Raising a lower bound a few operators at a time: 10 electrons in 7 orbitals of nitrosamine with its N2–O bond stretched to 1.40 Å

Nitrosamine (H₂N₂O, SMILES NN=O, with its heavy atoms numbered from the left), with its N2–O bond stretched from 1.22 to 1.40 Å. It lies in the xy plane. Bond lengths in Å: N1–N2 1.31. We keep 10 electrons in 7 localized RHF/6-31G orbitals, and freeze the other 14. Filled in the mean field: 1 = σ(N1–N2), 2 = σ(N2–O), 3 = sp(N2), 4 = p(O), 5 = πz(N2–O). Empty: 6 = σ*(N2–O), 7 = σ*(N1–N2).

Let a_p and b_p remove an up and a down electron from orbital p, and E_pq = a_p†a_q + b_p†b_q. Then H = Σ h_pq E_pq + ½ Σ (pq|rs) (E_pq E_rs − δ_qr E_ps) is defined by these rounded integrals, with h_pq = h_qp and (pq|rs) = (qp|rs) = (rs|pq). Any others are set to zero. That can drop small repulsion integrals, apart from their mean field, which we add to h. With that and the rounding, this H is only a model of the active space. Energies are in millihartree.
h11 = −5105, h22 = −5793, h33 = −4821, h44 = −4736, h55 = −4749, h66 = −4899, h77 = −3983, h12 = −192, h13 = −181, h14 = −67, h16 = −119, h17 = 669, h23 = −178, h24 = −3, h26 = −33, h27 = 10, h34 = 63, h36 = −136, h37 = −63, h47 = −24, h67 = −23
(11|11) = 815, (11|22) = 469, (11|33) = 512, (11|44) = 291, (11|55) = 335, (11|66) = 439, (11|77) = 742, (22|22) = 765, (22|33) = 508, (22|44) = 559, (22|55) = 557, (22|66) = 707, (22|77) = 489, (33|33) = 813, (33|44) = 305, (33|55) = 364, (33|66) = 487, (33|77) = 551, (44|44) = 773, (44|55) = 615, (44|66) = 613, (44|77) = 302, (55|55) = 614, (55|66) = 585, (55|77) = 345, (66|66) = 721, (66|77) = 461, (77|77) = 733
(12|12) = 21, (13|13) = 23, (16|16) = 20, (17|17) = 190, (23|23) = 25, (24|24) = 30, (25|25) = 41, (26|26) = 207, (27|27) = 24, (35|35) = 16, (36|36) = 33, (37|37) = 44, (45|45) = 30, (46|46) = 30, (47|47) = 10, (56|56) = 27, (67|67) = 24
(11|12) = 27, (11|13) = 18, (11|14) = −13, (11|16) = −14, (11|23) = −17, (11|24) = 13, (11|26) = 126, (11|27) = −36, (11|36) = −31, (11|37) = −57, (11|47) = −36, (11|67) = −14, (22|12) = 22, (22|13) = −12, (22|14) = 14, (22|16) = 36, (22|17) = −117, (22|23) = 28, (22|26) = 24, (22|36) = 44, (22|37) = 34, (33|12) = −12, (33|13) = 20, (33|16) = −31, (33|17) = −142, (33|23) = 11, (33|24) = −13, (33|26) = 149, (33|27) = 35, (33|36) = −23, (33|37) = 21, (33|47) = −20, (33|67) = 55, (44|13) = −10, (44|16) = 35, (44|17) = −40, (44|26) = −169, (44|36) = 41, (44|37) = 21, (44|47) = 54, (55|16) = 28, (55|17) = −58, (55|26) = −102, (55|36) = 34, (55|37) = 17, (55|47) = 32, (66|14) = 11, (66|16) = 32, (66|17) = −107, (66|23) = 14, (66|26) = −41, (66|36) = 37, (66|37) = 24, (66|47) = 22, (77|12) = 19, (77|13) = 11, (77|16) = −16, (77|17) = −16, (77|26) = 135, (77|27) = −23, (77|36) = −20, (77|37) = −38, (77|47) = −34
(12|16) = 15, (12|17) = −15, (12|26) = 22, (12|27) = −19, (12|67) = −17, (13|17) = −21, (13|23) = −13, (13|36) = −19, (13|37) = −25, (14|17) = −16, (16|17) = −11, (16|26) = −12, (16|27) = −14, (16|67) = −16, (17|26) = −55, (17|37) = −15, (17|67) = −18, (23|26) = 16, (23|27) = 10, (23|36) = 25, (23|37) = 23, (24|46) = −26, (25|56) = −14, (26|36) = −13, (26|47) = −31, (27|67) = 22, (36|37) = 27

E₀ is the lowest energy of this finite-basis H for 10 electrons with total spin 0. ⟨H⟩ is linear in the moments γ_pq = ⟨E_pq⟩ and Γ(pq|rs) = ⟨E_pq E_rs⟩ − δ_qr γ_ps, the spin-free one- and two-electron reduced density matrices (RDMs). As H is real, we can take the state to be real, with γ_pq = γ_qp and Γ(pq|rs) = Γ(rs|pq) = Γ(qp|sr). Minimizing ⟨H⟩ over all values of the moments that meet a chosen set of necessary conditions is a semidefinite program, and gives a lower bound (the variational 2-RDM method, or bootstrap).

Our operators are the excitations E_pq, the triplet excitations M_pq = √6 b_p†a_q, the singlet pairs S_pq = b_q a_p + b_p a_q, the triplet pairs T_pq = √6 a_q a_p, the hole pairs S† and T†, and c_p = √2 a_p and c†. The square roots only clear fractions. Averaging a state over all directions of its spin leaves γ and Γ unchanged, so we always do so, for trial states too. Then γ and Γ determine the averages of our operators' products. Normal ordering gives
⟨E_pq†E_rs⟩ = δ_pr γ_qs + Γ(qp|rs)
⟨M_pq†M_rs⟩ = 3δ_pr γ_qs − Γ(qp|rs) − 2Γ(qs|rp)
⟨S_pq†S_rs⟩ = Γ(pr|qs) + Γ(ps|qr)
⟨T_pq†T_rs⟩ = Γ(pr|qs) − Γ(ps|qr)
For holes, add 2δ_pq w_rs + 2δ_rs w_pq − δ_ps w_rq − δ_rq w_ps to each Γ(pq|rs), where w = δ − γ.

The N-representability conditions that we impose are:
- Sum rules, two for the number of electrons and one for the total spin: Σ γ_pp = 10, Σ_r Γ(pq|rr) = 9γ_pq and Σ_r Γ(pr|rq) = −3γ_pq.
- Box bounds: 0 ≤ γ_pp ≤ 2, 0 ≤ Γ(pp|qq) ≤ 4, and any other γ is within ±1 and Γ within ±2.
- ⟨A†A⟩ ≥ 0 for each single operator A above.
- The square O†O has ⟨O†O⟩ ≥ 0 for every real combination O of the operators in a chosen basis, so that their moment matrix ⟨A†B⟩ is positive semidefinite. It has a block for each type of operator, and the constant 1 counts as type E. Complete blocks give the P (S, T), Q (S†, T†) and G (E, M) conditions.

This H is small enough to diagonalize, so we do that first. To make a trial state, we take the main kets of the exact lowest state, and optimize and round their amplitudes. This trial state, which we don't normalize, gives an upper bound. In its kets, pq creates the singlet pair a_p†b_q† + a_q†b_p†, and pp creates a_p†b_p†.
ψ = 500|11 22 33 44 55⟩ − 55|11 33 44 55 66⟩ − 40|22 33 44 55 77⟩ − 13|11 22 33 55 66⟩ − 12|11 22 44 55 77⟩ − 11|11 22 33 44 66⟩ − 9|11 22 44 55 66⟩ − 9|11 23 44 55 66⟩ − 8|11 22 44 55 67⟩ + 8|11 26 33 47 55⟩ − 8|13 22 44 55 77⟩ − 6|12 33 44 55 66⟩ + 5|17 26 33 44 55⟩ + 5|33 44 55 66 77⟩ − 4|11 22 33 47 55⟩ − 4|11 33 44 55 77⟩ − 4|12 33 44 55 67⟩ − 4|22 33 44 55 66⟩ − 3|11 26 33 44 55⟩ + 3|22 33 44 55 67⟩ − 2|11 22 33 55 77⟩ + 2|11 22 36 44 55⟩ − 2|12 33 44 55 77⟩ − 2|14 22 33 55 77⟩
Its energy is U ≈ −28988.579, and its correlation energy, counted from its first ket, is 49. The orbitals hold 1.99, 1.97, 2.00, 2.00, 2.00, 0.03 and 0.02 electrons, each rounded separately. By the gap we mean U minus the lower bound, and by a gain or loss a rise or fall of the lower bound. We also solve with complete blocks beforehand, and use that bound and E₀ to judge our progress and decide when to stop.

We start with the operators that come nearest to annihilating ψ, those whose ⟨A†A⟩ in ψ is under 0.3 times its average over all states with this number and spin:
Block E: all but the constant, E11, E22, E33, E44, E55, E61, E62, E63, E64, E65, E71, E72, E73, E74 and E75
Block M: all but M61, M62, M63, M64, M65, M71, M72, M73, M74 and M75
Block S: S16, S17, S26, S27, S36, S37, S46, S47, S56, S57, S66, S67, S77
Block S†: all but S66†, S67† and S77†
Block T: T16, T17, T26, T27, T36, T37, T46, T47, T56, T57, T67
Block T†: all but T67†
Block c: c6, c7
Block c†: all but c6† and c7†
The bound is then −30834.

At each step we look for single operators or small groups that would rule out the current minimizer, and shortlist them, mainly by cheap estimates that use ψ. We try each candidate by solving again, and keep the one that raises the bound most per operator. Those that we show or work through are picked afterwards: the winner, and a sample that favours large gains and violations. Choices are made before rounding, and ties or very near ties are broken arbitrarily. Gains, losses and computed bounds follow from the rounded gaps, so a very small gain or loss shows as zero. Moments, matrix entries, weights and other diagnostics are each rounded from unrounded values, so they can disagree in the last digits, or show as zero when small. Numbers are computed in floating point unless they are called proved. Proved bounds are rounded outwards, and the windows between them come from the printed numbers, as do percentages. By the minimizer we mean the optimal moments, taken near their analytic centre if they aren't unique.

The dual solution is a certificate: it writes ⟨H⟩ as the bound plus nonnegative terms, such as weighted squares. A term's slack is its value in ψ, so the slacks add up to the gap and show where the bound, or ψ, falls short. In a tight certificate, an operator's square can therefore have a large weight only if the operator nearly annihilates ψ. A certificate's split into squares isn't unique, so squares that we quote in different places can come from different splits.

Step 1. The gap is 1845. We try 28 candidates, and show 10.
(a) The minimizer has Γ(16|26) = 2 (0.02 in ψ; coefficient −24 in ⟨H⟩, counting every term with this moment) and Γ(17|26) = 2 (0.06 in ψ; coefficient −110 in ⟨H⟩). For A = E16, B = E17 and C = E62,
⟨A†A⟩ = γ66 + Γ(16|61) = 0
⟨A†B⟩ = γ67 + Γ(16|71) = 0, ⟨B†B⟩ = γ77 + Γ(17|71) = 0
⟨A†C⟩ = Γ(16|26) = 2, ⟨B†C⟩ = Γ(17|26) = 2, ⟨C†C⟩ = γ22 + Γ(26|62) = 2
So O = A + B − C has ⟨O†O⟩ = −6.0, against 1.8 in ψ.
Adding E62 would constrain Γ(26|26), Γ(17|26), Γ(26|47), Γ(26|36) and Γ(16|26), whose box-bound terms have slack 369 + 214 + 120 + 51 + 47 = 801. It gains 808.
(b) The minimizer has Γ(16|26) = 2 (0.02 in ψ; coefficient −24 in ⟨H⟩), γ22 = 2, γ66 = 0, Γ(11|66) = 0, Γ(16|61) = 0, Γ(22|66) = 0 and Γ(26|62) = 0. For O = M16 + 0.6 M62,
⟨O†O⟩ = [3γ66 − 2Γ(11|66) − Γ(16|61)] + 0.36[3γ22 − 2Γ(22|66) − Γ(26|62)] − 3.6Γ(16|26) = 0.00 + 2.16 − 7.20 = −5.04, against 2.0 in ψ.
Adding M62 would constrain Γ(26|26), Γ(17|26), Γ(26|47), Γ(16|27) and 2 more, whose box-bound terms have slack 369 + 214 + 120 + 56 + 99 = 858. It gains 574.
(c) The minimizer has Γ(17|37) = 2 (0.03 in ψ; coefficient −30 in ⟨H⟩), Γ(36|37) = −2 (−0.03 in ψ; coefficient 54 in ⟨H⟩), γ33 = 2, γ77 = 0, Γ(17|63) = 0, Γ(17|71) = 0, Γ(36|63) = 0 and Γ(37|73) = 0. For O = E17 − E36 − E73,
⟨O†O⟩ = [γ77 + Γ(17|71)] + [γ66 + Γ(36|63)] + [γ33 + Γ(37|73)] − 2Γ(17|63) − 2Γ(17|37) + 2Γ(36|37) = 0.00 + 0.00 + 2.00 + 0.00 − 4.00 − 4.00 = −6.00, against 1.9 in ψ.
Adding E73 would constrain Γ(36|37), Γ(37|37) and Γ(17|37), whose box-bound terms have slack 106 + 86 + 59 = 251. It gains 258.
Gains from other candidates: E71 → 672; M63 → 228; M71 → 553; M72 → 319; S11 → 436; S13 → 65; S66† → 709.
We keep E62, which moves an electron from σ(N2–O) to σ*(N2–O). To see why E26 and E62 go together, note that E26|11 33 44 55 66⟩ = E62|11 22 33 44 55⟩. These kets have amplitudes −55 and 500 in ψ, so they cancel in E26 + 0.11 E62. Its square averages to 0.0047 in ψ, against 0.028 for E26 alone. The new certificate has E62 in the square of E26 − 0.53 E17 − 0.3 E47 + 0.26 E62 + …, with weight 402, and its cross terms with E62 supply all of the coefficient 207 of Γ(26|26) in ⟨H⟩.

Step 2. The gap is 1037. We try 29 candidates, and show 7.
Slack in each block or other part of the certificate, leaving out any that rounds to zero: box bounds 993, E 22, M 8, S 1, S† 10, T† 3.
Terms with most slack, taking at most one from each block: 190(2 + Γ(17|17)) has 350; 54(2 + Γ(36|37)) has 106.
(a) The minimizer has Γ(17|37) = 2 (0.03 in ψ; coefficient −30 in ⟨H⟩) and Γ(37|37) = −2 (−0.05 in ψ; coefficient 44 in ⟨H⟩). For A = M17, B = M37 and C = M73,
⟨A†A⟩ = 3γ77 − 2Γ(11|77) − Γ(17|71) = 0.00
⟨A†B⟩ = −2Γ(13|77) − Γ(17|73) = 0.00, ⟨B†B⟩ = 3γ77 − 2Γ(33|77) − Γ(37|73) = 0.00
⟨A†C⟩ = −3Γ(17|37) = −6, ⟨B†C⟩ = −3Γ(37|37) = 6, ⟨C†C⟩ = 3γ33 − 2Γ(33|77) − Γ(37|73) = 5.95
So O = A − B + C has ⟨O†O⟩ = −18, against 5.5 in ψ.
Adding M73 would constrain Γ(36|37), Γ(37|37), Γ(17|37) and Γ(11|37), whose box-bound terms have slack 106 + 86 + 59 + 2 = 253. It gains 258.
(b) The minimizer has Γ(47|47) = −2 (−0.01 in ψ; coefficient 10 in ⟨H⟩) and Γ(37|37) = −2 (−0.05 in ψ; coefficient 44 in ⟨H⟩). For A = S33†, B = S44† and C = S77†,
⟨A†A⟩ = 4 − 4γ33 + 2Γ(33|33) = 0.00
⟨A†B⟩ = 2Γ(34|34) = 0.00, ⟨B†B⟩ = 4 − 4γ44 + 2Γ(44|44) = 0.00
⟨A†C⟩ = 2Γ(37|37) = −4, ⟨B†C⟩ = 2Γ(47|47) = −4, ⟨C†C⟩ = 4 − 4γ77 + 2Γ(77|77) = 3.96
So O = A + B + C has ⟨O†O⟩ = −12, against 3.8 in ψ.
Adding S77† would constrain Γ(17|17), Γ(37|37), Γ(17|37), Γ(27|27) and Γ(47|47), whose box-bound terms have slack 350 + 86 + 59 + 48 + 20 = 563. It gains 570.
Gains from other candidates: E71 → 462; E72 → 110; M71 → 509; M72 → 112; S12 → 58.
We keep S77†, which puts a singlet pair into σ*(N1–N2). Note that S11†|22 33 44 55 77⟩ = S77†|11 22 33 44 55⟩. These kets have amplitudes −40 and 500 in ψ, so they cancel in S11† + 0.08 S77†. Its square averages to 0.00060 in ψ, against 0.026 for S11† alone. The new certificate has S77† in the square of S11† + 0.23 S33† − 0.16 S13† + 0.15 S77† + …, with weight 318, and its cross terms with S77† supply all of the coefficient 190 of Γ(17|17) in ⟨H⟩.

In tables, O combines the new operators, and perhaps some already in the basis, so that its square has a negative average at the minimizer.

Step 3. The gap is 467. We try 25 candidates, and show 6.
Slack by part: box bounds 422, E 24, M 5, S 3, S† 11, T† 2.
The off-diagonal moments that lower the minimizer's energy most, relative to ψ, are Γ(36|37) = −2 (−0.03 in ψ; coefficient 54 in ⟨H⟩), Γ(36|36) = −2 (−0.04 in ψ; coefficient 33 in ⟨H⟩), Γ(46|46) = −2 (−0.05 in ψ; coefficient 30 in ⟨H⟩) and Γ(16|27) = 2 (0.00 in ψ; coefficient −28 in ⟨H⟩).
The minimizer has Γ(16|16) = −2 (−0.02 in ψ; coefficient 20 in ⟨H⟩), γ11 = 1.97, γ66 = 0.06, Γ(11|66) = 0.09 and Γ(16|61) = −0.05. For O = M16 − 0.6 M61,
⟨O†O⟩ = [3γ66 − 2Γ(11|66) − Γ(16|61)] + 0.36[3γ11 − 2Γ(11|66) − Γ(16|61)] + 3.6Γ(16|16) = 0.05 + 2.08 − 7.20 = −5.07, against 2.1 in ψ.
Adding M61 would constrain Γ(16|27), Γ(16|17) and Γ(16|16), whose box-bound terms have slack 56 + 44 + 40 = 140. It gains 136.
Other candidates:
add | O | ⟨O†O⟩ | in ψ | gain
E63 | E37 + 0.6 E63 | −1.7 | 0.67 | 167
M65 | M56 − 0.6 M65 | −5.1 | 2.0 | 53
S66† | S44† + S55† + S66† | −12 | 3.6 | 231
S67† | S33† + 0.8 S67† | −5.2 | 1.2 | 211
T67† | T12† − 0.3 T67† | −0.53 | 0.56 | 40
We keep S66†, which puts a singlet pair into σ*(N2–O). Note that S22†|11 33 44 55 66⟩ = S66†|11 22 33 44 55⟩. These kets have amplitudes −55 and 500 in ψ, so they cancel in S22† + 0.11 S66†. Its square averages to 0.00032 in ψ, against 0.048 for S22† alone. The new certificate has S66† in the square of S22† + 0.28 S33† + 0.25 S44† + 0.15 S66† + …, with weight 195, and its cross terms with S66† supply all of the coefficient 33 of Γ(36|36) in ⟨H⟩.

Step 4. The gap is 236.4. We try 27 candidates, and show 10.
Slack by part: box bounds 206, E 18, M 4, S† 7, T† 1.
Terms with most slack: 54(2 + Γ(36|37)) has 106; 28(2 − Γ(16|27)) has 56.
(a) The minimizer has Γ(16|27) = 2 (0.00 in ψ; coefficient −28 in ⟨H⟩), γ11 = 1.96, γ77 = 0.05, Γ(16|61) = −0.04 and Γ(27|72) = −0.04. For O = E27 − 0.6 E61,
⟨O†O⟩ = [γ77 + Γ(27|72)] + 0.36[γ11 + Γ(16|61)] − 1.2Γ(16|27) = 0.01 + 0.69 − 2.40 = −1.70, against 0.71 in ψ.
Adding E61 would constrain Γ(16|27) and Γ(16|17), whose box-bound terms have slack 56 + 44 = 100. It gains 96.7.
(b) The minimizer has Γ(36|37) = −2 (−0.03 in ψ; coefficient 54 in ⟨H⟩), γ33 = 1.99, γ66 = 0.05, Γ(33|33) = 1.99, Γ(66|77) = 0.05 and Γ(67|76) = 0.00. For O = S33† + 0.8 S67†,
⟨O†O⟩ = [4 − 4γ33 + 2Γ(33|33)] + 0.64[2 − γ66 − γ77 + Γ(66|77) + Γ(67|76)] + 3.2Γ(36|37) = 0.02 + 1.25 − 6.40 = −5.13, against 1.2 in ψ.
Adding S67† would constrain Γ(36|37), Γ(16|27) and Γ(16|17), whose box-bound terms have slack 106 + 56 + 44 = 206. It gains 211.8.
(c) The minimizer has Γ(33|66) = 0.09, Γ(33|77) = 0.08, Γ(36|63) = −0.04 and Γ(37|73) = −0.04. For O = M36 − 0.6 M73,
⟨O†O⟩ = [3γ66 − 2Γ(33|66) − Γ(36|63)] + 0.36[3γ33 − 2Γ(33|77) − Γ(37|73)] + 3.6Γ(36|37) = 0.01 + 2.11 − 7.20 = −5.08, against 2.0 in ψ.
Adding M73 would constrain Γ(36|37), whose box-bound term has slack 106. It gains 102.9.
Gains from other candidates: E63 → 102.2; E72 → 52.2; M62 → 52.2; M63 → 102.6; M71 → 98.1; M72 → 54.9; S33 → 96.0.
We keep S67†, which puts a singlet pair into σ*(N2–O) and σ*(N1–N2). The new certificate has S67† in the square of S12† − 0.96 S33† + 0.39 S11† − 0.1 S67† + …, with weight 144, and its cross terms with S67† supply all of the coefficient 54 of Γ(36|37) in ⟨H⟩.

If a square averages to −v at the minimizer, forcing it up to zero should raise the bound by about kv²/2, where k is its stiffness. A new operator often gains more than that, since it allows other squares too. One extra solve gives the stiffness of every square: 1/k = gᵀ(∇²Φ)⁻¹g, where g is the gradient of that average with respect to the independent moments, and Φ = −μ Σ log det is the interior-point solver's barrier, summed over the blocks and scalar inequalities, at the central path's point with μ = gap/200. These estimates can be a poor guide, so we leave them out at steps where box bounds account for much of the gap, and out of a step's table, or its set of worked examples, if that has an estimate far above the gap.

Step 5. The gap is 24.56. We try 25 candidates, and show 9.
Slack by part: E 13.7, M 3.4, S 0.1, S† 5.8, T† 1.6.
Terms with most slack: the square of E17 − 0.64 E26 + 0.64 E47 − 0.25 E62 + … with weight 173 has 10; the square of S11† + 0.28 S33† + 0.22 S22† + 0.14 S77† + … with weight 305 has 3.7.
Off the diagonal, the energy is lowered most by Γ(17|26) = 0.23 (0.06 in ψ; coefficient −110 in ⟨H⟩), γ17 = −0.013 (0.000 in ψ; coefficient 1338 in ⟨H⟩) and Γ(17|17) = −0.24 (−0.16 in ψ; coefficient 190 in ⟨H⟩).
The minimizer has Γ(17|26) = 0.23 (0.06 in ψ; coefficient −110 in ⟨H⟩). For A = E17, B = E26, C = E62 and D = E71,
⟨A†A⟩ = γ77 + Γ(17|71) = 0.032
⟨A†B⟩ = Γ(17|62) = −0.027, ⟨B†B⟩ = γ66 + Γ(26|62) = 0.031
⟨A†C⟩ = Γ(17|26) = 0.23, ⟨B†C⟩ = Γ(26|26) = −0.23, ⟨C†C⟩ = γ22 + Γ(26|62) = 1.95
⟨A†D⟩ = Γ(17|17) = −0.24, ⟨B†D⟩ = Γ(17|26) = 0.23, ⟨C†D⟩ = Γ(17|62) = −0.03, ⟨D†D⟩ = γ11 + Γ(17|71) = 1.96
So O = A − B − 0.2C + 0.2D has ⟨O†O⟩ = −0.10, against 0.028 in ψ.
Adding E71 would give the enlarged matrix the lowest eigenvalue −0.050, whose eigenvector's square has stiffness 660, which suggests a gain of 0.83. It gains 8.39.
Other candidates:
add | lowest eigenvector of the enlarged matrix | eigenvalue −v | eigenvector's square in ψ | k | kv²/2 | gain
E64 | 0.9 E27 + 0.3 E46 + 0.2 E67 + 0.1 E64 + … | −0.016 | 0.013 | 200 | 0.03 | 0.89
E73 | 0.6 E37 + 0.4 E26 − 0.4 E17 + 0.04 E73 + … | −0.0033 | 0.014 | 570 | <0.01 | 0.36
M61 | 0.8 M27 + 0.3 M37 + 0.2 M21 + 0.04 M61 + … | −0.0069 | 0.014 | 150 | <0.01 | 0.19
M62 | 0.7 M26 + 0.5 M47 + 0.3 M17 − 0.1 M62 + … | −0.034 | 0.011 | 1100 | 0.64 | 1.53
M63 | 0.5 M37 + 0.5 M36 + 0.3 M77 − 0.03 M63 + … | −0.0037 | 0.011 | 610 | <0.01 | 0.06
M74 | 0.9 M47 − 0.2 M22 − 0.2 M37 − 0.019 M74 + … | −0.0017 | 0.0054 | 4500 | 0.01 | 0.07
S11 | 0.9 S77 + 0.3 S17 − 0.1 S37 + 0.1 S11 + … | −0.042 | 0.013 | 2200 | 1.9 | 2.65
T67† | 0.7 T24† − 0.7 T12† − 0.2 T16† − 0.09 T67† + … | −0.038 | 0.030 | 52 | 0.04 | 2.06
We keep E71, which moves an electron from σ(N1–N2) to σ*(N1–N2). Note that E17|22 33 44 55 77⟩ = E71|11 22 33 44 55⟩. These kets have amplitudes −40 and 500 in ψ, so they cancel in E17 + 0.08 E71. Its square averages to 0.0022 in ψ, against 0.015 for E17 alone. The new certificate has E71 in the square of E17 − 0.41 E26 + 0.3 E47 + 0.12 E71 + …, with weight 293, and its cross terms with E71 supply 68 of the coefficient 190 of Γ(17|17) in ⟨H⟩.

Step 6. The gap is 16.17. We try 25 candidates, and show 7.
Slack by part: E 8.3, M 2.2, S† 3.7, T† 2.0.
Terms with most slack: the square of E26 − 0.52 E47 + 0.47 E77 − 0.31 E66 + … with weight 211 has 4.4; the square of S33† + S11† − 0.93 S12† + 0.63 S22† + … with weight 69 has 1.7.
Off the diagonal, the energy is lowered most by Γ(11|26) = −0.08 (−0.02 in ψ; coefficient 252 in ⟨H⟩), Γ(26|33) = −0.07 (−0.02 in ψ; coefficient 298 in ⟨H⟩) and Γ(11|47) = 0.15 (−0.03 in ψ; coefficient −72 in ⟨H⟩).
add | eigenvector | −v | in ψ | k | kv²/2 | gain
E11 | 0.8 E47 − 0.5 E26 + 0.2 E36 − 0.05 E11 + … | −0.0079 | 0.026 | 3100 | 0.10 | 0.57
E74 | 0.9 E26 + 0.2 E77 − 0.1 E74 − 0.1 E66 + … | −0.033 | 0.024 | 2300 | 1.3 | 5.45
M62 | 0.8 M47 + 0.6 M26 − 0.1 M62 − 0.1 M36 + … | −0.042 | 0.016 | 590 | 0.52 | 1.36
M64 | 0.6 M67 − 0.6 M27 + 0.3 M46 − 0.06 M64 + … | −0.015 | 0.034 | 560 | 0.06 | 0.23
S11 | 0.9 S77 + 0.2 S17 + 0.2 S66 + 0.1 S11 + … | −0.033 | 0.0095 | 2200 | 1.2 | 1.68
T24 | 0.9 T67 + 0.2 T46 − 0.2 T16 − 0.09 T24 + … | −0.011 | 0.047 | 820 | 0.05 | 0.11
T67† | 0.9 T24† + 0.3 T46† + 0.1 T27† − 0.1 T67† + … | −0.060 | 0.048 | 410 | 0.74 | 3.23
We keep E74, which moves an electron from p(O) to σ*(N1–N2).

Step 7. The gap is 10.72. We try 30 candidates, and show 8.
Slack by part: E 4.9, M 2.3, S 0.1, S† 2.6, T† 0.8.
Terms with most slack: the square of E26 + 0.46 E77 + 0.42 E17 − 0.41 E66 + … with weight 185 has 2.9; the square of M22 + 0.93 M67 + 0.82 M66 + 0.75 M77 + … with weight 32 has 1.4.
add | eigenvector | −v | in ψ | k | kv²/2 | gain
E11, E22 | 0.5 E77 − 0.5 E66 + 0.4 E11 − 0.4 E22 + … | −0.019 | 0.0047 | 9600 | 1.7 | 3.76
E63 | 0.6 E26 − 0.4 E36 − 0.4 E47 − 0.04 E63 + … | −0.0025 | 0.0037 | 27000 | 0.08 | 0.42
E64 | 0.8 E27 + 0.4 E46 + 0.3 E17 + 0.06 E64 + … | −0.0066 | 0.0052 | 6900 | 0.15 | 0.42
E73 | 0.6 E37 − 0.5 E17 + 0.4 E36 + 0.04 E73 + … | −0.0030 | 0.0033 | 35000 | 0.16 | 0.44
M71, M73 | 0.7 M17 − 0.4 M37 − 0.4 M36 − 0.2 M46 + … | −0.018 | 0.0064 | 990 | 0.16 | 0.47
S11 | 0.9 S77 + 0.3 S17 − 0.2 S37 + 0.09 S11 + … | −0.027 | 0.0087 | 2700 | 1.0 | 1.44
S22 | 0.9 S66 + 0.3 S77 − 0.2 S26 + 0.1 S22 + … | −0.024 | 0.015 | 1200 | 0.35 | 0.63
T67† | 0.9 T24† + 0.3 T14† + 0.2 T27† − 0.04 T67† + … | −0.0083 | 0.0067 | 5500 | 0.19 | 0.50
We keep E11 and E22. The sum E11 + E77 counts the electrons in σ(N1–N2) and σ*(N1–N2) together, and that number fluctuates much less than its parts: its variance is 0.0053 in ψ, against 0.027 for E11 alone. The new certificate has E11 in the square of E26 + 0.77 E77 + 0.7 E11 − 0.69 E22 + …, with weight 110.

Step 8. The gap is 6.96. We try 29 candidates, and show 8.
(a) The minimizer has Γ(27|67) = −0.0085 (0.000 in ψ; coefficient 44 in ⟨H⟩), Γ(17|17) = −0.175 (−0.158 in ψ; coefficient 190 in ⟨H⟩), Γ(11|11) = 1.98, Γ(12|16) = 0.000, Γ(22|66) = 0.023, Γ(26|62) = −0.007 and Γ(77|77) = 0.0134. For O = S77 + 0.6 S26 + 0.1 S11,
⟨O†O⟩ = 2Γ(77|77) + 0.36[Γ(22|66) + Γ(26|62)] + 0.02Γ(11|11) + 2.4Γ(27|67) + 0.4Γ(17|17) + 0.24Γ(12|16) = 0.0268 + 0.0058 + 0.0396 − 0.0204 − 0.0700 + 0.0000 = −0.0182, against 0.010 in ψ.
Adding S11 would give eigenvalue −0.015 and stiffness 1800, so we expect 0.20. It gains 0.31.
(b) For A = T24† and B = T67†,
⟨A†A⟩ = 6 − 3γ22 − 3γ44 + Γ(22|44) − Γ(24|42) = 0.0018
⟨A†B⟩ = Γ(26|47) − Γ(27|46) = 0.183, ⟨B†B⟩ = 6 − 3γ66 − 3γ77 + Γ(66|77) − Γ(67|76) = 5.85
So O = A − 0.03B has ⟨O†O⟩ = −0.0039, against 0.0011 in ψ.
Adding T67† would give eigenvalue −0.0075 and stiffness 7300, so we expect 0.21. It gains 0.51.
Gains from other candidates: E63 → 0.38; M61 → 0.04; M62 and M71 → 0.65; M64 → 0.02; M72 → 0.02; S22 → 0.04.
We keep T67†, which puts a triplet pair into σ*(N2–O) and σ*(N1–N2). Note that T24†|11 26 33 47 55⟩ = T67†|11 22 33 44 55⟩. These kets have amplitudes 8 and 500 in ψ, so they cancel in T24† − 0.016 T67†. Its square averages to 0.000001 in ψ, against 0.0015 for T24† alone.

Step 9. The gap is 6.45. We try 29 candidates, and show 10.
Terms with most slack: the square of E26 + 0.55 E77 − 0.5 E66 + 0.47 E11 + … with weight 203 has 1.1; the square of S33† − 0.75 S12† + 0.66 S22† + 0.59 S11† + … with weight 114 has 0.7; the square of M22 + 0.37 M66 + 0.28 M67 + 0.21 M33 + … with weight 92 has 0.7.
Off the diagonal, the energy is lowered most by Γ(17|17) = −0.173 (−0.158 in ψ; coefficient 190 in ⟨H⟩), Γ(26|33) = −0.028 (−0.022 in ψ; coefficient 298 in ⟨H⟩) and Γ(26|26) = −0.225 (−0.216 in ψ; coefficient 207 in ⟨H⟩).
add | eigenvector | −v | in ψ | k | kv²/2 | gain
E63 | 0.6 E26 − 0.5 E17 − 0.4 E36 − 0.03 E63 + … | −0.0020 | 0.0014 | 94000 | 0.19 | 0.39
E64 | 0.7 E27 + 0.4 E46 + 0.3 E67 + 0.04 E64 + … | −0.0018 | 0.0043 | 14000 | 0.02 | 0.05
M61 | 0.6 M11 + 0.4 M32 − 0.3 M13 − 0.01 M61 + … | −0.00033 | 0.0047 | 53000 | <0.01 | 0.02
M62 | 0.8 M26 + 0.4 M47 + 0.3 M11 − 0.09 M62 + … | −0.0043 | 0.0057 | 2300 | 0.02 | 0.06
M62, M71 | 0.7 M17 − 0.7 M26 − 0.1 M47 + 0.1 M62 + … | −0.029 | 0.0071 | 570 | 0.24 | 0.51
M65 | 0.7 M57 + 0.7 M56 − 0.1 M53 − 0.02 M65 + … | −0.00022 | 0.00023 | 4600 | <0.01 | 0.00
M71 | 0.9 M17 − 0.3 M36 + 0.2 M22 − 0.07 M71 + … | −0.0046 | 0.0047 | 4000 | 0.04 | 0.11
S11 | 0.8 S77 + 0.5 S26 − 0.09 S16 + 0.07 S11 + … | −0.015 | 0.0070 | 2100 | 0.24 | 0.34
S11, S13, S22 | 0.8 S77 + 0.5 S66 + 0.3 S26 − 0.08 S17 + … | −0.027 | 0.0078 | 1300 | 0.47 | 0.70
S22 | 0.7 S66 + 0.5 S77 + 0.4 S26 + 0.09 S22 + … | −0.0076 | 0.019 | 1300 | 0.04 | 0.06
We keep E63, which moves an electron from sp(N2) to σ*(N2–O).

Step 10. The gap is 6.06. We try 29 candidates, and show 9.
add | eigenvector | −v | in ψ | k | kv²/2 | gain
E33 | 0.7 E26 − 0.4 E17 − 0.2 E31 + 0.2 E33 + … | −0.00041 | 0.0015 | 160000 | 0.01 | 0.07
E44 | 0.5 E77 + 0.5 E26 + 0.4 E11 − 0.2 E44 + … | −0.00086 | 0.0027 | 74000 | 0.03 | 0.15
E64 | 0.7 E27 + 0.4 E46 + 0.2 E76 + 0.04 E64 + … | −0.0018 | 0.0040 | 15000 | 0.02 | 0.05
E73 | 0.7 E37 − 0.5 E17 + 0.3 E26 + 0.04 E73 + … | −0.0029 | 0.0011 | 46000 | 0.19 | 0.40
M62, M71 | 0.7 M17 − 0.7 M26 − 0.1 M47 + 0.1 M62 + … | −0.030 | 0.0073 | 600 | 0.27 | 0.59
M64 | 0.6 M67 − 0.5 M46 − 0.3 M42 + 0.03 M64 + … | −0.0025 | 0.023 | 1500 | <0.01 | 0.02
S11 | 0.9 S77 + 0.5 S26 − 0.09 S16 + 0.07 S11 + … | −0.016 | 0.0069 | 2100 | 0.27 | 0.36
S22 | 0.7 S66 + 0.5 S77 + 0.3 S26 + 0.1 S22 + … | −0.0092 | 0.018 | 1400 | 0.06 | 0.09
S33 | 0.7 S26 + 0.6 S77 − 0.2 S16 + 0.024 S33 + … | −0.0019 | 0.016 | 2100 | <0.01 | 0.01
We keep E73, which moves an electron from sp(N2) to σ*(N1–N2).

Step 11. The gap is 5.66. We try 29 candidates, and show 6.
Slack by part: E 1.6, M 1.6, S 0.2, S† 1.5, T† 0.8.
add | eigenvector | −v | in ψ | k | kv²/2 | gain
E61 | 0.6 E27 + 0.5 E26 − 0.4 E16 − 0.04 E61 + … | −0.0023 | 0.0043 | 62000 | 0.16 | 0.32
E72 | 0.6 E27 − 0.5 E16 + 0.3 E67 + 0.04 E72 + … | −0.0024 | 0.0065 | 21000 | 0.06 | 0.10
M62, M71 | 0.7 M17 − 0.7 M26 − 0.1 M47 + 0.1 M62 + … | −0.033 | 0.0076 | 630 | 0.34 | 0.77
S11 | 0.9 S77 + 0.5 S26 − 0.1 S16 + 0.08 S11 + … | −0.016 | 0.0069 | 2700 | 0.35 | 0.44
S11, S22 | 0.8 S77 + 0.5 S66 + 0.3 S26 − 0.09 S17 + … | −0.027 | 0.0090 | 1500 | 0.55 | 0.69
S11, S22, S33 | 0.8 S77 + 0.5 S66 + 0.3 S26 − 0.08 S17 + … | −0.032 | 0.0064 | 1400 | 0.72 | 0.98
We keep S11, which takes a singlet pair from σ(N1–N2).

Step 12. The gap is 5.22. We try 29 candidates, and show 10.
(a) The minimizer has Γ(17|17) = −0.1690 (−0.158 in ψ; coefficient 190 in ⟨H⟩), Γ(37|37) = −0.068 (−0.047 in ψ; coefficient 44 in ⟨H⟩), Γ(11|11) = 1.98, Γ(13|13) = 0.01, Γ(33|33) = 1.99 and Γ(77|77) = 0.0152. For O = S77 + 0.09 S11 + 0.03 S33,
⟨O†O⟩ = 2Γ(77|77) + 0.0162Γ(11|11) + 0.0018Γ(33|33) + 0.36Γ(17|17) + 0.12Γ(37|37) + 0.0108Γ(13|13) = 0.0304 + 0.0321 + 0.0036 − 0.0608 − 0.0082 + 0.0001 = −0.0028, against 0.0034 in ψ.
Adding S33 would give eigenvalue −0.0050 and stiffness 15000, so we expect 0.19. It gains 0.24.
(b) The minimizer has Γ(67|67) = −0.0008 (0.004 in ψ; coefficient 24 in ⟨H⟩), Γ(27|27) = −0.041 (−0.016 in ψ; coefficient 24 in ⟨H⟩), Γ(12|12) = 0.01, Γ(16|16) = −0.026, Γ(22|22) = 1.97, Γ(26|26) = −0.225 and Γ(66|66) = 0.0263. For O = S66 + S77 + 0.1 S11 + 0.1 S22,
⟨O†O⟩ = 2Γ(66|66) + 2Γ(77|77) + 0.02Γ(11|11) + 0.02Γ(22|22) + 4Γ(67|67) + 0.4Γ(16|16) + 0.4Γ(26|26) + 0.4Γ(17|17) + 0.4Γ(27|27) + 0.04Γ(12|12) = 0.162 (diagonal) − 0.187 (cross terms) = −0.025, against 0.021 in ψ.
Adding S22 would give eigenvalue −0.016 and stiffness 1700, so we expect 0.22. It gains 0.25.
Gains from other candidates: E33 → 0.13; E61 → 0.25; E61, E64 and E72 → 0.43; E61 and E72 → 0.35; E64 → 0.02; E64 and E72 → 0.14; M62 and M71 → 0.64; S13 → 0.09.
We keep M62 and M71.

Step 13. The gap is 4.58. We try 27 candidates.
Terms with most slack: the square of E26 + 0.5 E77 − 0.46 E66 + 0.46 E11 + … with weight 207 has 0.8; the square of S33† + S22† − 0.62 S12† + 0.49 S11† + … with weight 80 has 0.5.
Off the diagonal, the energy is lowered most by Γ(26|33) = −0.027 (−0.022 in ψ; coefficient 298 in ⟨H⟩), Γ(16|22) = −0.017 (0.000 in ψ; coefficient 72 in ⟨H⟩) and Γ(17|26) = 0.066 (0.055 in ψ; coefficient −110 in ⟨H⟩).
As a check, we then solve for each operator not yet in block E, with these gains: the constant → 0.03; E33 → 0.14; E44 → 0.11; E55 → 0.08; E61 → 0.30; E64 → 0.05; E65 → 0.00; E72 → 0.06; E75 → 0.00.
And for each not yet in block M: M61 → 0.11; M63 → 0.07; M64 → 0.00; M65 → 0.00; M72 → 0.01; M73 → 0.08; M74 → 0.01; M75 → 0.00.
And for each not yet in block S: S12 → 0.00; S13 → 0.09; S14 → 0.01; S15 → 0.00; S22 → 0.31; S23 → 0.01; S24 → 0.00; S25 → 0.00; S33 → 0.19; S34 → 0.00; S35 → 0.00; S44 → 0.01; S45 → 0.00; S55 → 0.00.
The best of these is also the best of our candidates. We keep S22, which takes a singlet pair from σ(N2–O).

Step 14. The gap is 4.27. We try 30 candidates, and show 9.
add | eigenvector | −v | in ψ | k | kv²/2 | gain
1 | 0.4 E37 + 0.4 E36 + 0.4 E26 + 0.4 + … | −0.00019 | 0.0017 | 300000 | 0.01 | 0.03
E33, E44, E61 | 0.7 E26 − 0.3 E16 + 0.3 E33 − 0.2 E44 + … | −0.0026 | 0.0015 | 59000 | 0.20 | 0.76
E44 | 0.4 E17 − 0.4 E26 − 0.4 E11 + 0.2 E44 + … | −0.00065 | 0.0017 | 120000 | 0.03 | 0.10
E61 | 0.7 E26 − 0.4 E16 + 0.4 E27 − 0.03 E61 + … | −0.0016 | 0.0013 | 90000 | 0.12 | 0.35
M61 | 0.8 M26 + 0.3 M17 + 0.2 M27 + 0.03 M61 + … | −0.0034 | 0.0024 | 17000 | 0.10 | 0.16
M72 | 0.4 M42 + 0.4 M47 + 0.4 M11 − 0.013 M72 + … | −0.00046 | 0.0032 | 11000 | <0.01 | 0.01
S23, S33, S44 | 0.8 S66 + 0.6 S77 − 0.2 S17 + 0.1 S22 + … | −0.011 | 0.0047 | 4200 | 0.25 | 0.38
S33 | 0.9 S77 + 0.5 S66 + 0.1 S26 + 0.04 S33 + … | −0.0055 | 0.0057 | 13000 | 0.20 | 0.22
S44 | 0.9 S66 − 0.4 S17 + 0.2 S77 + 0.03 S44 + … | −0.0038 | 0.0072 | 3000 | 0.02 | 0.05
We keep E61, which moves an electron from σ(N1–N2) to σ*(N2–O).

Steps 15 to 20, showing only what we keep:
step | gap | add | O | ⟨O†O⟩ | in ψ | gain
15 | 3.92 | S33 | S77 + 0.6 S66 + 0.1 S11 + 0.1 S22 + 0.04 S33 | −0.0055 | 0.010 | 0.23
16 | 3.69 | E33, E44 | (no short one found with round coefficients and a sizeable violation) | – | – | 0.37
17 | 3.32 | S13 | S77 + 0.08 S11 − 0.04 S13 + 0.03 S33 + 0.02 S22 | −0.0017 | 0.0014 | 0.17
18 | 3.15 | M63 | M26 − 0.11 M62 + 0.02 M63 + 0.02 M71 | −0.0020 | 0.0019 | 0.14
19 | 3.01 | M61 | M26 + 0.6 M36 + 0.3 M17 + 0.3 M27 − 0.1 M62 + 0.03 M61 | −0.0020 | 0.0028 | 0.10
20 | 2.911 | M73 | M36 − 0.9 M17 + 0.5 M37 + 0.08 M71 − 0.05 M73 − 0.03 M63 | −0.0039 | 0.0018 | 0.127

With 23 operators added, the bound is −28991.363 and the gap is 2.784. We stop here to keep the program small.

To judge what completing one block would gain, we can add up kv²/2 over the negative eigenvectors that it would have at the last minimizer:
block | lowest eigenvalue | Σ kv²/2 | gain
E | −0.0023 | 0.072 | 0.245
M | −0.0022 | 0.031 | 0.113
S | −0.0086 | 0.23 | 0.359
T | 0.010 | 0 | 0.000
Completing every block, which gives all of P, Q and G, would leave a gap of 2.213. Adding the T1 and T2 conditions as well, ⟨O†O + OO†⟩ ≥ 0 for every cubic O, would leave 0.380.

The sum-of-squares certificate for the conditions that we chose, rounded to rational numbers and verified in exact arithmetic, proves E₀ ≥ −28991.364. These are some of its main squares:
weight | operator | slack
535 | E17 − 0.14 E26 + 0.11 E11 + 0.09 E77 + … | 0.17
466 | E26 + 0.2 E77 − 0.18 E47 − 0.18 E66 + … | 0.33
136 | S11† − 0.18 S14† − 0.15 S37† + 0.11 S12† + … | 0.04
99 | M22 + 0.85 M11 + 0.75 M66 + 0.63 M77 + … | 0.06
81 | S77 + 0.16 S66 + 0.15 S26 + 0.08 S11 + … | 0.16
76 | M26 + 0.17 M36 − 0.17 M32 + 0.13 M31 + … | 0.09
Since E17 puts an electron into the nearly full σ(N1–N2), it nearly annihilates ψ, and its square averages to only 0.015 there.

With the trial state, we have proved −28991.364 ≤ E₀ ≤ −28988.579, a window of 2.785, or 5.7% of ψ's correlation energy. Our earlier diagonalization gave E₀ ≈ −28988.940, so the lower bound is off by 2.424 and the upper by 0.361.